Blume–Emery–Griffiths model on the AlB₂-type lattice, with J₁, J₂, K₁ and D

The infinite AlB₂-type lattice consists of the integer points (x, y, z) with z even and x − y divisible by 3 (type A), or z odd and x − y not divisible by 3 (type B), with metric R² = 2x² + 2xy + 2y² + z². Each site has a spin S = 0 or ±1, and H = Σ J SᵢSⱼ + Σ K Sᵢ²Sⱼ² + Σ D Sᵢ², counting each pair once, with couplings labelled by symmetry class.

class | R² | example | pairs per site
1 | 2 | (1,0,1) to (0,1,1), B–B | 1
2 | 3 | (0,0,0) to (1,0,1), A–B | 4

Bound the ground-state energy per site, E₀, for (J₁, J₂, K₁, D) = (3, −1, 2, 1), (5, 3, 2, −1) and (−3, 2, 2, 1).

With spatial averages Q = ⟨S²⟩, C = ⟨SᵢSⱼ⟩ and X = ⟨Sᵢ²Sⱼ²⟩, the energy per site is E = J₁C₁ + 4J₂C₂ + K₁X₁ + (1/3)DQ_A + (2/3)DQ_B. An inequality that holds in every state of a small cluster can be averaged over all the cluster's symmetry images. That makes it a linear constraint on these moments in any configuration, periodic or not. Below, a, b, c, … are the values on a cluster's sites, in order, and brackets give the classes of their pairs. Each step adds a constraint that the last optimum violates, and minimizes E again. The steps were picked from a wider search, with the final certificate known.

For (3, −1, 2, 1), E = (1/3)Q_A + (2/3)Q_B + 3C₁ − 4C₂ + 2X₁. Term by term, E ≥ −7 at the moments (Q_A, Q_B, C₁, C₂, X₁) = (0, 0, −1, 1, 0).
On the pair a (1,0,1), b (0,1,1) [types BB; in class 1], ab + a²b² ≥ 0 in all 3² states, so L₁ = C₁ + X₁ ≥ 0. It was −1 at the last optimum; now linear programming gives E ≥ −5 at (0, 0, −1, 1, 1).
On the sites of L₁, a² + b² − 2a²b² ≥ 0 in all 3² states, so L₂ = Q_B − X₁ ≥ 0. It was −1; now E ≥ −13/3 at (0, 1, −1, 1, 1).
On (0,0,0), (1,0,1) [types AB; in class 2], a² − ab ≥ 0 in all 3² states, so L₃ = Q_A − C₂ ≥ 0. It was −1; now E ≥ −4 at (1, 1, −1, 1, 1).
On the triangle a (0,0,0), b (1,0,1), c (0,1,1) [types ABB; bc in class 1; ab, ac in 2], 2a² − 2ab − 2ac + bc + b²c² ≥ 0 in all 3³ states, so L₄ = 2Q_A + C₁ − 4C₂ + X₁ ≥ 0. It was −2; now E ≥ −2 at (1, 1, −1, 1/2, 1).
On the sites of L₄, b² + c² − ab − ac + bc − b²c² ≥ 0 in all 3³ states, so L₅ = 2Q_B + C₁ − 2C₂ − X₁ ≥ 0. It was −1; now E ≥ −3/2 at (1, 1, −1/2, 1/2, 1/2).
On the sites of L₁, −a² − b² + a²b² ≥ −1 in all 3² states, so L₆ = 1 − 2Q_B + X₁ ≥ 0. It was −1/2; now E ≥ −4/3 at (1, 1/2, 0, 1/2, 0).
The certificate is E + 4/3 = (5/3)L₁ + (2/3)L₄ + (2/3)L₅ + (1/3)L₆ + (1 − Q_A), in which no term is negative. From above, a search of periodic cells suggests S = 0 where x − y ≡ 1 mod 3; otherwise S = −1 (3-site cell). Per cell SᵢSⱼ sums to 0 over 3 and 6 over 12 pairs, which matches the optimum, so E₀ = −4/3.
Relative to the ordering energy (a uniformly random configuration’s energy minus this one’s), 14/9 + 4/3 = 26/9, the gap went 196%, 127%, 104%, 92%, 23%, 5.8%, 0, and dropping one constraint reopens it to 40% (L₁), 5.8% (L₄), 23% (L₅) or 5.8% (L₆). For general couplings the multipliers are (3J₁ + 6J₂ + 3K₁ + D)/6 on L₁, (3K₁ + D − 3J₁ − 6J₂)/6 on L₄, (3J₁ − 3K₁ − D)/3 on L₅, (3J₁ − 3K₁ − 2D)/3 on L₆ and K₁ − J₁ − 2J₂ on (1 − Q_A). Varying D alone, the proof holds for −3 ≤ D ≤ 3/2. Below −3 the structure is beaten by S = −1 where x − y ≡ 1 mod 3; otherwise S = +1 (3-site cell), with moments (1, 1, −1, 0, 1).

For (5, 3, 2, −1), E = −(1/3)Q_A − (2/3)Q_B + 5C₁ + 12C₂ + 2X₁. With L₁ to L₆, E ≥ −16 at (1, 1, −1, −1, 1).
On the sites of L₄, b² + c² + ab + ac + bc − b²c² ≥ 0 in all 3³ states, so L₇ = 2Q_B + C₁ + 2C₂ − X₁ ≥ 0. It was −2; now E ≥ −23/3 at (1, 1/2, 1, −1, 0).
On the sites of L₃, b² + ab ≥ 0 in all 3² states, so L₈ = Q_B + C₂ ≥ 0. It was −1/2; now E ≥ −20/3 at (1, 1/2, 0, −1/2, 0).
The certificate is E + 20/3 = (19/3)L₆ + 5L₇ + 2L₈ + (1/3)(1 − Q_A) + (2/3)X₁. Take S = −1 where x − y ≡ 0 mod 3; S = +1 for 2; otherwise S = 0 (3-site cell). Per cell SᵢSⱼ sums to 0 over 3 and −6 over 12 pairs, which matches the optimum, so E₀ = −20/3.
Relative to the ordering energy, 2/9 + 20/3 = 62/9, the gap went 135%, 15%, 0, and dropping one constraint reopens it to 92% (L₆), 135% (L₇) or 15% (L₈). As C₂ = −1/2 + (1/2)L₆ + L₈ − (1/2)X₁, any configuration within ε of E₀ has −1/2 − (3/4)ε ≤ C₂ ≤ −1/2 + (1/2)ε.

For (−3, 2, 2, 1), E = (1/3)Q_A + (2/3)Q_B − 3C₁ + 8C₂ + 2X₁. With L₁ to L₈, E ≥ −25/3 at (0, 1, 1, −1, 1).
On the sites of L₃, a² + ab ≥ 0 in all 3² states, so L₉ = Q_A + C₂ ≥ 0. It was −1; now E ≥ −8 at (1, 1, 1, −1, 1).
The certificate is E + 8 = 2L₆ + (14/3)L₈ + (1/3)L₉ + 3(1 − C₁) + 3(1 + C₂). Take S = −1 on type A and S = +1 on type B. Per cell SᵢSⱼ sums to 3 over 3 and −12 over 12 pairs, which matches the optimum, so E₀ = −8.
Relative to the ordering energy, 14/9 + 8 = 86/9, the gap went 3.5%, 0, and dropping one constraint reopens it to 21% (L₆), 24% (L₈) or 3.5% (L₉). For general couplings the multipliers are K₁ on L₆, (6K₁ + 2D)/3 on L₈, D/3 on L₉, −J₁ on (1 − C₁) and 4J₂ − 2K₁ − D on (1 + C₂). Varying D alone, the proof holds for 0 ≤ D ≤ 4.

The searches whose results were kept took 0.2 s.